Ground-state bootstrap of a ring of quartic oscillators with one diagonal

On the whole of ℝ⁴, with ħ = 1, H = ½(p_x² + p_y² + p_z² + p_w²) + V and
  V = (x² + y² + z² + w²) + 0.25(x⁴ + y⁴ + z⁴ + w⁴) + 3[(x² − w²)² + (x² − y²)² + (x² − z²)² + (y² − z²)² + (z² − w²)²] + 0.1(x + y + z + w).
Bound the ground energy E₀ on both sides.

Bounds, including derived ones, are rounded outwards (lower ones down, upper ones up). Widths, growth factors and percentages come from the printed numbers.

Expanded, V = 9.25x⁴ − 6x²y² − 6x²z² − 6x²w² + 6.25y⁴ − 6y²z² + 9.25z⁴ − 6z²w² + 6.25w⁴ + x² + y² + z² + w² + 0.1x + 0.1y + 0.1z + 0.1w. The ground state is invariant under (y, w) → (w, y) and (x, z) → (z, x). The partial derivatives of V are
  V_x = 37x³ − 12xy² − 12xz² − 12xw² + 2x + 0.1
  V_y = −12x²y + 25y³ − 12yz² + 2y + 0.1
  V_z = −12x²z − 12y²z + 37z³ − 12zw² + 2z + 0.1
  V_w = −12x²w − 12z²w + 25w³ + 2w + 0.1
Stationarity, ⟨[H, O]⟩ = 0, gives
  O = xp_x: ⟨p_x²⟩ = 37⟨x⁴⟩ − 12⟨x²y²⟩ − 12⟨x²z²⟩ − 12⟨x²w²⟩ + 2⟨x²⟩ + 0.1⟨x⟩
  O = yp_y: ⟨p_y²⟩ = −12⟨x²y²⟩ + 25⟨y⁴⟩ − 12⟨y²z²⟩ + 2⟨y²⟩ + 0.1⟨y⟩
  O = p_x: 37⟨x³⟩ − 12⟨xy²⟩ − 12⟨xz²⟩ − 12⟨xw²⟩ + 2⟨x⟩ + 0.1 = 0
  O = p_y: −12⟨x²y⟩ + 25⟨y³⟩ − 12⟨yz²⟩ + 2⟨y⟩ + 0.1 = 0
  O = xp_y − yp_x: −49⟨x³y⟩ + 37⟨xy³⟩ + 12⟨xyw²⟩ + 0.1⟨x⟩ − 0.1⟨y⟩ = 0
  O = xp_w − wp_x: −49⟨x³w⟩ + 12⟨xy²w⟩ + 37⟨xw³⟩ + 0.1⟨x⟩ − 0.1⟨w⟩ = 0
So E₀ = ⟨ε⟩, with ε = 27.75x⁴ − 18x²y² − 18x²z² − 18x²w² + 18.75y⁴ − 18y²z² + 27.75z⁴ − 18z²w² + 18.75w⁴ + 2x² + 2y² + 2z² + 2w² + 0.15x + 0.15y + 0.15z + 0.15w.

Every state has ⟨O†O⟩ ≥ 0, and the ground state also has ⟨O†[H, O]⟩ ≥ 0, as O cannot lower its energy. For O = ∂_x + W, with a polynomial W, these are ⟨P⟩ ≥ 0 and ⟨N⟩ ≥ 0, where
  P = xV_x + W² − W_x, N = ½V_xx − 2WV_x + 0.5|∇W|², and likewise in the other variables.

From below:
  O = ∂_x + 1.5x − 0.1x²: P₁ = 37.01x⁴ − 12x²y² − 12x²z² − 12x²w² − 0.3x³ + 4.25x² + 0.3x − 1.5
  O = ∂_y + 1.5y − 0.1y²: P₂ = −12x²y² + 25.01y⁴ − 12y²z² − 0.3y³ + 4.25y² + 0.3y − 1.5
  O = ∂_z + 1.5z − 0.1z²: P₃ = −12x²z² − 12y²z² + 37.01z⁴ − 12z²w² − 0.3z³ + 4.25z² + 0.3z − 1.5
  O = ∂_w + 1.5w − 0.1w²: P₄ = −12x²w² − 12z²w² + 25.01w⁴ − 0.3w³ + 4.25w² + 0.3w − 1.5
  ε − 0.5P₁ − 0.5P₂ − 0.5P₃ − 0.5P₄ = 9.245x⁴ − 6x²y² − 6x²z² − 6x²w² + 6.245y⁴ − 6y²z² + 9.245z⁴ − 6z²w² + 6.245w⁴ + 0.15x³ + 0.15y³ + 0.15z³ + 0.15w³ − 0.125x² − 0.125y² − 0.125z² − 0.125w² + 3
This is 2.7 plus a sum of squares, whose exact Gram matrix has size 9.
Hence E₀ ≥ 2.7.

From above:
  O = ∂_x + 10x: N₅ = −740x⁴ + 240x²y² + 240x²z² + 240x²w² + 15.5x² − 6y² − 6z² − 6w² − 2x + 51
  O = ∂_y + 8.5y: N₆ = 204x²y² − 425y⁴ + 204y²z² − 6x² + 3.5y² − 6z² − 1.7y + 37.125
  O = ∂_z + 10z: N₇ = 240x²z² + 240y²z² − 740z⁴ + 240z²w² − 6x² − 6y² + 15.5z² − 6w² − 2z + 51
  O = ∂_w + 8.5w: N₈ = 204x²w² + 204z²w² − 425w⁴ − 6x² − 6z² + 3.5w² − 1.7w + 37.125
  −ε − 0.07N₅ − 0.08N₆ − 0.07N₇ − 0.08N₈ = 24.05x⁴ − 15.12x²y² − 15.6x²z² − 15.12x²w² + 15.25y⁴ − 15.12y²z² + 24.05z⁴ − 15.12z²w² + 15.25w⁴ − 1.705x² − 1.44y² − 1.705z² − 1.44w² − 0.01x − 0.014y − 0.01z − 0.014w − 13.08
This is −17.6 plus a sum of squares, whose exact Gram matrix has size 9.
Hence E₀ ≤ 17.6.

Give weight 1 to x, y, z and w and weight 2 to each momentum. Both conditions, for all O up to a total weight, and stationarity, for products of two such O, form a semidefinite program in the moments. Its least and greatest ⟨H⟩ bound E₀, and its duals are checked exactly. The width between the bounds is relative to the zero-point energy, E₀ − min V ≈ 5.18.

constraints | free moments | lower | upper | width | seconds
⟨V⟩ with position moments only | 29 | −0.0100 | none | — | 0.03
weight 2, without ⟨O†[H, O]⟩ ≥ 0 | 26 | 2.94 | none | — | 0.06
weight 2 (19 operators) | 40 | 2.94 | 16.91 | 2.7 | 0.1
weight 3 (55 operators) | 140 | 5.127 | 5.80 | 0.13 | 2
weight 4 (140 operators) | 332 | 5.16732 | 5.182 | 0.0028 | 38

Trial states give E₀ ≤ 5.192 (Hartree product) and E₀ ≤ 5.16831 (15 oscillator states a variable). The bootstrap's upper bound passes the first at weight 4.

With constraints left out at weight 3, each bound's distance from the opposite end of the best interval, [5.16732, 5.16831], grows by the factor in brackets:

restriction | lower | upper
no O above weight 2 mixes variables | 4.65 (×13) | 6.25 (×1.7)
⟨O†O⟩ only without momenta | 1.35 (×92) | 13.04 (×12)
⟨O†[H, O]⟩ ≥ 0 only to weight 2, stationarity kept | 2.94 (×54) | 16.91 (×19)
⟨O†O⟩ only to weight 2 | 2.94 (×54) | 15.95 (×17)
no O of weight 3 acts on y or w | 4.11 (×26) | 7.62 (×3.9)

The same constraints bound other means. The further columns are uncertified.

mean of | certified at weight 3 | a loose optimum at weight 2, without ⟨O†[H, O]⟩ ≥ 0 | Hartree product state
x | [−0.047, 0.027] | −0.0038 | −0.0095
y | [−0.043, 0.020] | −0.0053 | −0.011
x² | [0.143, 0.192] | 0.33 | 0.15
y² | [0.156, 0.201] | 0.33 | 0.17
xy | [−0.012, 0.013] | 0 within 10⁻⁴ | 0.00011
yw | [−0.030, 0.030] | 0 within 10⁻⁴ | 0.00012
x⁴ | [0.062, 0.133] | 0.11 | 0.062
p_x² | [1.65, 1.97] | 0.76 | 1.70

The variance of y is at least 0.154, so the dipole sum rule makes its polarizability at least 4 × 0.154² ≥ 0.094. A Gaussian with variances 0.14, 0.16, 0.14 and 0.16, centred at (−0.01, −0.01, −0.01, −0.01), gives E₀ ≤ 5.340, above the best upper bound by 3.3% of the zero-point energy. The harmonic approximation min V + ½Σω, with min V ≈ −0.0100 and ω ≈ 1.42, 1.46, 1.50, 1.50, gives 2.93, which is provably too low.